Concavity in a coupling for the Bose–Hubbard model on a tetrahedron

The bonds ⟨ij⟩ are 1–2, 1–3, 1–4, 2–3, 2–4, 3–4. N bosons have H = −Σ t(bᵢ†bⱼ + bⱼ†bᵢ) + Σ U nᵢ(nᵢ − 1)/2. Bound the lowest eigenvalue E(U) over the whole range given, and at its midpoint the ground-state mean O of dH/dU, which is Σ nᵢ(nᵢ − 1)/2.
  (a) N = 4; t = 2; −3 ≤ U ≤ 1
  (b) N = 4; t = 1; 1 ≤ U ≤ 3
  (c) N = 4; t = 1; 7 ≤ U ≤ 9
  (d) N = 4; t = 1; −1 ≤ U ≤ 5

Bounds are rounded outwards (lower ones down, upper ones up). Percentages come from the rounded numbers as printed.

(a) Use the symmetric wavefunction ψ of the N positions, labelled by the sites' occupations. A hop from a site with n bosons then carries a factor n. No off-diagonal element is positive, so by Perron–Frobenius some ground state is nonnegative and has every symmetry. Up to the site permutations (1 2 3 4) and (1 2), the amplitudes (with their weights) are ψ₁ on 4000 (4), ψ₂ on 3100 (48), ψ₃ on 2200 (36), ψ₄ on 2110 (144), ψ₅ on 1111 (24). The weight w counts the configurations that share an amplitude, times N!/Π nᵢ!. H is symmetric for the squared norm Σ wψ², and ⟨H⟩ = Σ wψ(Hψ)/Σ wψ². On the amplitudes, H acts as
  (Hψ)₁ = 6Uψ₁ − 24ψ₂
  (Hψ)₂ = −2ψ₁ + (−4 + 3U)ψ₂ − 6ψ₃ − 12ψ₄
  (Hψ)₃ = −8ψ₂ + 2Uψ₃ − 16ψ₄
  (Hψ)₄ = −4ψ₂ − 4ψ₃ + (−12 + U)ψ₄ − 4ψ₅
  (Hψ)₅ = −24ψ₄

For any positive ψ, the lowest level is a weighted average of the entry-by-entry ratios Hψ/ψ, as the overlap of ψ with that nonnegative ground state shows. So the least ratio is a lower bound (Barta). Barta's bound at the two ends:
  at U = −3, ψ = (46, 22, 17, 14, 12) gives Hψ = (−1356, −648, −502, −414, −336) and E ≥ −207/7 ≥ −29.58
  at U = 1, ψ = (40, 47, 50, 53, 57) gives Hψ = (−888, −1063, −1124, −1199, −1272) and E ≥ −1199/53 ≥ −22.63
A minimum of linear functions is concave, so in between E lies above the chord through these bounds: E ≥ −24.3675 + 1.7375U.

The trial state (14, 11, 11, 10, 9) gives
  E ≤ [−14784 − 136224 − 98208 − 351360 − 51840 + (4704 + 17424 + 8712 + 14400)U]/(784 + 5808 + 4356 + 14400 + 1944) = (−652416 + 45240U)/27292,
so −26.105 ≤ E(−1) ≤ −25.56. The midpoint's ground state is a trial state at both ends, so E(midpoint ± s) ≤ E(midpoint) ± sO. Thus (−22.63 + 25.56)/2 ≤ O ≤ (−25.56 + 29.58)/2, or 1.465 ≤ O ≤ 2.010. Numerically (uncertified) E(−1) ≈ −25.578 and O ≈ 1.665, so the range is 33% of |O|.

(b) Now
  (Hψ)₁ = 6Uψ₁ − 12ψ₂
  (Hψ)₂ = −ψ₁ + (−2 + 3U)ψ₂ − 3ψ₃ − 6ψ₄
  (Hψ)₃ = −4ψ₂ + 2Uψ₃ − 8ψ₄
  (Hψ)₄ = −2ψ₂ − 2ψ₃ + (−6 + U)ψ₄ − 2ψ₅
  (Hψ)₅ = −12ψ₄

Barta's bound at the two ends:
  at U = 1, ψ = (26, 35, 39, 44, 50) gives Hψ = (−264, −372, −414, −468, −528) and E ≥ −117/11 ≥ −10.64
  at U = 3, ψ = (11, 23, 30, 42, 60) gives Hψ = (−78, −192, −248, −352, −504) and E ≥ −42/5 = −8.4
The chord gives E ≥ −11.76 + 1.12U.

The trial state (4, 7, 9, 11, 14) gives
  E ≤ [−1344 − 37296 − 37584 − 199584 − 44352 + (384 + 7056 + 5832 + 17424)U]/(64 + 2352 + 2916 + 17424 + 4704) = (−320160 + 30696U)/27460,
so −9.520 ≤ E(2) ≤ −9.42. The ends then give (−8.4 + 9.42) ≤ O ≤ (−9.42 + 10.64), or 1.020 ≤ O ≤ 1.220. Numerically E(2) ≈ −9.426 and O ≈ 1.119, so the range is 18% of |O|.

(c) Now
  (Hψ)₁ = 6Uψ₁ − 12ψ₂
  (Hψ)₂ = −ψ₁ + (−2 + 3U)ψ₂ − 3ψ₃ − 6ψ₄
  (Hψ)₃ = −4ψ₂ + 2Uψ₃ − 8ψ₄
  (Hψ)₄ = −2ψ₂ − 2ψ₃ + (−6 + U)ψ₄ − 2ψ₅
  (Hψ)₅ = −12ψ₄

Barta's bound at the two ends:
  at U = 7, ψ = (3, 8, 12, 24, 55) gives Hψ = (30, −31, −56, −126, −288) and E ≥ −21/4 = −5.25
  at U = 9, ψ = (2, 5, 8, 19, 55) gives Hψ = (48, −15, −28, −79, −228) and E ≥ −79/19 ≥ −4.16
The chord gives E ≥ −9.065 + 0.545U.

The trial state (0, 1, 2, 4, 10) gives
  E ≤ [−1536 − 2592 − 28800 − 11520 + (144 + 288 + 2304)U]/(48 + 144 + 2304 + 2400) = (−44448 + 2736U)/4896,
so −4.705 ≤ E(8) ≤ −4.6. The ends then give (−4.16 + 4.6) ≤ O ≤ (−4.6 + 5.25), or 0.440 ≤ O ≤ 0.650. Numerically E(8) ≈ −4.626 and O ≈ 0.535, so the range is 39% of |O|.

(d) Now
  (Hψ)₁ = 6Uψ₁ − 12ψ₂
  (Hψ)₂ = −ψ₁ + (−2 + 3U)ψ₂ − 3ψ₃ − 6ψ₄
  (Hψ)₃ = −4ψ₂ + 2Uψ₃ − 8ψ₄
  (Hψ)₄ = −2ψ₂ − 2ψ₃ + (−6 + U)ψ₄ − 2ψ₅
  (Hψ)₅ = −12ψ₄

Barta's bound at the two ends:
  at U = −1, ψ = (58, 37, 32, 28, 25) gives Hψ = (−792, −507, −436, −384, −336) and E ≥ −96/7 ≥ −13.72
  at U = 5, ψ = (5, 13, 19, 32, 58) gives Hψ = (−6, −85, −118, −212, −384) and E ≥ −53/8 ≥ −6.63
The chord gives E ≥ −12.539 + 1.181U, with its left end kept and its slope rounded down.

The trial state (4, 7, 9, 11, 14) gives
  E ≤ [−1344 − 37296 − 37584 − 199584 − 44352 + (384 + 7056 + 5832 + 17424)U]/(64 + 2352 + 2916 + 17424 + 4704) = (−320160 + 30696U)/27460,
so −10.177 ≤ E(2) ≤ −9.42. The ends then give (−6.63 + 9.42)/3 ≤ O ≤ (−9.42 + 13.72)/3, or 0.930 ≤ O ≤ 1.434. Numerically E(2) ≈ −9.426 and O ≈ 1.119, so the range is 45% of |O|.